Weighted clusters for the spin-1 Heisenberg model on a six-coordinated trigonal net, J = (1, 1)

Spins 1 sit on an infinite six-coordinated trigonal net. Its 3D cell has three sites (A1 to A3), and A1(1,0,0) is A1 shifted by (1,0,0) cells. Each cell's nine bonds form two symmetry classes:
class 1, J₁ = 1: A1–A1(1,0,0), A2–A2(1,0,0), A3–A3(1,0,0) (making chains)
class 2, J₂ = 1: A1–A2, A1–A2(1,0,−1), A1–A3(1,−1,0), A1–A3(−1,0,−1), A2–A3, A2–A3(−1,−1,0) (making separate nets)
H = Σ J Sᵢ·Sⱼ counts each bond once, with ħ = 1. Bound the ground-state energy per site, e.

Bounds are rounded outwards (lower ones down, upper ones up). Unless stated otherwise, gaps and percentages come from the printed numbers.

Let c₁, c₂ be the means of ⟨S·S⟩ over each class. Then e = c₁ + 2c₂. Adding angular momenta shows 2c₁ + 4c₂ ≥ −7 on a six-arm star (A1, A2, A1(1,0,0), A1(−1,0,0), A2(1,0,−1), A3(1,−1,0), A3(−1,0,−1)). Multiplying by 0.5 gives e ≥ −3.5000.

Any state bounds e from above. These repeat a unit along the given cell vectors, perhaps with commuting or disjoint gates on top, so that interval arithmetic can evaluate them on the infinite lattice.
optimized unit | repeated by | e ≤
15 unentangled spins | (2,0,1) (2,−1,0) (1,1,−1) | −2.4270
15 spins with 45 commuting gates exp(−iθSᶻSᶻ), one a bond, in local axes | (2,0,1) (2,−1,0) (1,1,−1) | −2.6871
one 10-site and one 5-site cluster | (2,0,1) (2,−1,0) (1,1,−1) | −2.5543
one 10-site and one 5-site cluster joined by five 3-site gates | (2,0,1) (2,−1,0) (1,1,−1) | −2.6200

For Anderson's cluster bound, spread one cell's total couplings, 3 for c₁ and 6 for c₂, over the matching terms in a cluster, to make an operator W. Averaged over its symmetry copies, ⟨W⟩ = 3e in the ground state, so e ≥ λ/3 for its lowest eigenvalue λ. The weights can be tuned, and other terms added with weights that cancel over equivalent places, since neither changes that average. These are five of 35 clusters tried with tuned weights, each the best trade-off of bound and simplicity in its size range, except IV, picked as a weaker contrast:
I, A1 with four of its six neighbours: A1, A1(−1,0,0), A1(1,0,0), A2(1,0,−1), A3(1,−1,0)
II, a square with two of its 16 neighbours: A1, A2, A2(1,0,0), A1(1,0,0), A3(0,−1,0), A3(1,−1,0)
III, a square with four of its 16 neighbours: A1, A2, A2(1,0,0), A1(1,0,0), A3(0,−1,0), A3(1,−1,0), A1(−1,0,0), A2(2,0,0)
IV, a class-2 hexagon with two of its 24 neighbours: A1, A2, A3, A1(−1,1,0), A2(0,1,−1), A3(−1,0,−1), A1(−1,0,0), A1(0,1,0)
V, a square with six of its 16 neighbours: A1, A2, A2(1,0,0), A1(1,0,0), A3(0,−1,0), A3(1,−1,0), A1(−1,0,0), A2(2,0,0), A3(−1,−1,0), A3(2,−1,0)

The table has certified lower bounds on e, with the number of free weights in brackets. The gap is from a row's best bound to the best trial state's energy, relative to that energy's magnitude, 2.6871.
cluster | sites | bonds by class | equal weights | tuned weights | added pair terms | added four-site terms | gap | seconds
I | 5 | 2+2 | −3.8311 | −3.8311 (1) | −3.8311 (2) | none free | 43% | 0.3
II | 6 | 3+4 | −3.5796 | −3.5421 (2) | −3.4082 (8) | −3.3444 (14) | 24% | 0.6
III | 8 | 5+6 | −3.4031 | −3.2859 (4) | −3.2792 (18) | −3.2686 (66) | 22% | 4
IV | 8 | 2+6 | −4.1296 | −3.9894 (1) | −3.9127 (6) | −3.9120 (15) | 46% | 1
V | 10 | 7+8 | −3.3290 | −3.2427 (6) | −3.2276 (32) | not run | 20% | 34
On V, tuned weights close 13% of the gap from −3.3290 and added pair terms 2.4%. The 6 sites of II beat the 8 of IV by 0.5676.

Number the sites of V from 1 to 10. Each row's terms share its weight evenly.
for | terms | equal weight | mean in a ground state of that W | tuned weight
c₁ | 1–4, 2–3 | 6/7 | −0.926 | 1.08
c₁ | 1–7, 3–8 | 6/7 | −1.125 | 0.81
c₁ | 5–6 | 3/7 | −0.697 | 0.64
c₁ | 5–9, 6–10 | 6/7 | −0.969 | 0.47
c₂ | 1–2, 3–4 | 1.5 | −0.837 | 1.96
c₂ | 1–6, 3–5 | 1.5 | −1.196 | 2.28
c₂ | 2–9, 4–10 | 1.5 | −1.516 | 0.65
c₂ | 5–7, 6–8 | 1.5 | −1.185 | 1.11
Equal weights let c₂ be −1.516 on 2–9 but −0.837 on the equivalent 1–2. Tuning gives these two terms the weights 0.33 and 0.98, and both means become −1.228 in a mixture of the tuned W's lowest states. For total Sᶻ = 0, 1, 2, 3, 4, W's lowest levels are −9.7287, −9.7271, −9.4162, −8.8695, −8.1437, and no other sector goes below the least of them. With these rounded weights, interval Cholesky factorization proves W ≥ −9.7287, so e ≥ −3.2429. The table's −3.2427 comes from a separate certificate, with the weights tuned to seven decimals.

That optimum still tells apart operators that the lattice makes equivalent. Added terms equalize the sets (a), (b) and (c) in turn, each the best of up to four tried, using nine of the 26 further free weights.
set | added terms | mean just before its turn | weight
(a) | S·S on 2–10, 4–9 | −0.921 | 0.16
(a) | S·S on 7–8 | −1.179 | −0.16
(b) | (S·S)² on 1–3 | 1.145 | −0.06
(b) | (S·S)² on 1–5, 3–6 | 1.148 | 0.22
(b) | (S·S)² on 2–5, 4–6 | 1.139 | −0.04
(b) | (S·S)² on 2–7, 4–8 | 1.140 | 0.12
(b) | (S·S)² on 7–9, 8–10 | 1.108 | −0.24
(c) | S·S on 1–3 | 0.248 | 0.05
(c) | S·S on 1–5, 3–6 | 0.257 | 0.06
(c) | S·S on 2–5, 4–6 | 0.269 | 0.11
(c) | S·S on 2–7, 4–8 | 0.246 | −0.07
(c) | S·S on 7–9, 8–10 | 0.235 | −0.15
The eight earlier weights are now 1.16, 0.52, 0.72, 0.6, 1.84, 2.19, 0.83, 1.14. With this rounding, W ≥ −9.7014, so e ≥ −3.2338, a gain of 0.0091. With unrounded weights, the three steps bring 74%, 17% and 9% of the gain. The table's −3.2276 comes from a separate certificate, with all 32 free weights tuned to seven decimals.

The best lower bound is the table's entry for V with added pair terms, whose certificate isn't printed. So −3.2276 ≤ e ≤ −2.6871, which is 0.2601 to 0.8006 below the unentangled state's −2.4270. Diagonalizing 12 sites with periods (2,−1,0) (1,1,−1) (1,0,1) gives an uncertified −2.2018, which the upper bound rules out for the infinite lattice.
uncertified mean | optimum of cluster V | best trial state | difference × coefficient in e
c₁ | −0.8485 | −0.8957 | −0.0472
c₂ | −1.1895 | −0.8957 | 0.5876
The last column adds up to 0.5404, which differs from cluster V's gap of 0.5405 owing to rounding.

Retuning cluster III, without added terms, at other values of J₂ gives these bounds, beside its uncertified means:
J₂ | e ≥ | c₁ | c₂
0.25 | −1.7467 | −1.41 | −0.68
0.5 | −2.1599 | −1.23 | −0.93
0.75 | −2.6760 | −0.98 | −1.13
1.25 | −3.9564 | −0.55 | −1.36
1.5 | −4.6399 | −0.52 | −1.37
2 | −6.0552 | −0.25 | −1.45
Used as a trial state at another J₂, the original ground state has energy e + (2c₂)(J₂ − 1), which can't be below that row's bound. Since e ≤ −2.6871, J₂ = 2 gives c₂ ≥ (−6.0552 + 2.6871)/2 ≥ −1.685 and J₂ = 0.25 gives c₂ ≤ (−1.7467 + 2.6871)/(−1.5) ≤ −0.626.